The second gap of the optical superlattice 1.5 cos 2x − 1.5 cos 6x

An atom on the infinite line has H = −d²/dx² + V with V = 1.5 cos 2x − 1.5 cos 6x, of period π, in recoil units. Bound the gap between bands 2 and 3.

Bounds are rounded outwards (lower ones down, upper ones up). Percentages, and bounds on the gap for this V, come from the printed numbers.

V is even, so by Floquet theory gap n lies between the levels aₙ and bₙ that grow out of cos nx and sin nx. Here they are a₂ and b₂, of period π. Subdividing the period proves V ≥ v = −2.31, against −3 from the amplitudes alone.

a₂ is the second level among 1, cos 2x, cos 4x, …, where
V × 1 = 1.5 cos 2x − 1.5 cos 6x
V cos 2x = 0.75 − 0.75 cos 8x
V cos 4x = 0.75 cos 6x − 0.75 cos 10x
Twice the mean of f(H − E)g, for f and g up to cos 4x, is the matrix

  [−2E, 1.5, 0]
  [1.5, 4 − E, 0]
  [0, 0, 16 − E]

At E = 4.264 its pivots in Gaussian elimination (exact in sign) are −8.53, −0.000163 and 11.7. As two are negative, min–max gives a₂ < 4.264. On the omitted waves H − E ≥ q² + v − E, where q ≥ 6 is the wave number. So the Schur complement is at least the matrix minus Σ uuᵀ/(q² + v − E), with u each wave's column of couplings. For the lower bound take E = 4.252:

omitted | u | denominator
cos 6x | (−1.5, 0, 0.75) | 36 − 2.31 − 4.252 = 29.438
cos 8x | (0, −0.75, 0) | 64 − 2.31 − 4.252 = 57.438
cos 10x | (0, 0, −0.75) | 100 − 2.31 − 4.252 = 93.438

The entries that change are
(1, 1): −8.504 − 2.25/29.438 ≈ −8.5804318
(1, 3): 0 + 1.125/29.438 ≈ 0.0382159
(2, 2): −0.252 − 0.5625/57.438 ≈ −0.2617932
(3, 3): 11.748 − 0.5625/29.438 − 0.5625/93.438 ≈ 11.7228720

The pivots become −8.58, 0.000431 and 11.6. As only one is negative, a₂ ≥ 4.252.

b₂ is the lowest level among sin 2x, sin 4x, sin 6x, …, where
V sin 2x = 1.5 sin 4x − 0.75 sin 8x
V sin 4x = 1.5 sin 2x + 0.75 sin 6x − 0.75 sin 10x
V sin 6x = 0.75 sin 4x + 0.75 sin 8x − 0.75 sin 12x
Up to sin 6x the matrix is

  [4 − E, 1.5, 0]
  [1.5, 16 − E, 0.75]
  [0, 0.75, 36 − E]

At E = 3.816 its pivots are 0.184, −0.0443 and 44.9. As one is negative, b₂ < 3.816. For the lower bound take E = 3.805:

omitted | u | denominator
sin 8x | (−0.75, 0, 0.75) | 64 − 2.31 − 3.805 = 57.885
sin 10x | (0, −0.75, 0) | 100 − 2.31 − 3.805 = 93.885
sin 12x | (0, 0, −0.75) | 144 − 2.31 − 3.805 = 137.885

The entries that change are
(1, 1): 0.195 − 0.5625/57.885 ≈ 0.1852825
(1, 3): 0 + 0.5625/57.885 ≈ 0.0097175
(2, 2): 12.195 − 0.5625/93.885 ≈ 12.1890086
(3, 3): 32.195 − 0.5625/57.885 − 0.5625/137.885 ≈ 32.1812030

The pivots become 0.185, 0.0454 and 22.3. As none is negative, b₂ ≥ 3.805.

So 0.436 ≤ a₂ − b₂ ≤ 0.459. With other numbers of waves in each sector:

waves | b₂ | a₂ | uncertainty/gap | time
2 | [3.8053, 3.8154] | [4.252, 4.264] | 4.9% | 2 ms
3 | [3.8054, 3.8151] | [4.252, 4.264] | 4.9% | 2 ms
4 | [3.80581, 3.80593] | [4.2527, 4.2618] | 2.1% | 2 ms
5 | [3.80581901, 3.80581953] | [4.2530622, 4.2530640] | 0.00052% | 2 ms

The gap therefore lies in [0.44724267, 0.44724499].

Perturbatively, a₂ − b₂ is about twice the amplitude for scattering from wave number −2 to 2. Keeping only forward steps:
−2 → 0 → 2: 0.75×0.75/4 ≈ 0.1406
Twice that is about 0.281, which is 0.628 times the true value.

Changing one amplitude:

amplitude of cos 6x | a₂ − b₂
1.5 | [0.0861, 0.0862]
0 | [0.265, 0.266]
−0.75 | [0.356, 0.357]
−1.5 | [0.447, 0.448]
−3 | [0.622, 0.623]
−4.5 | [0.784, 0.785]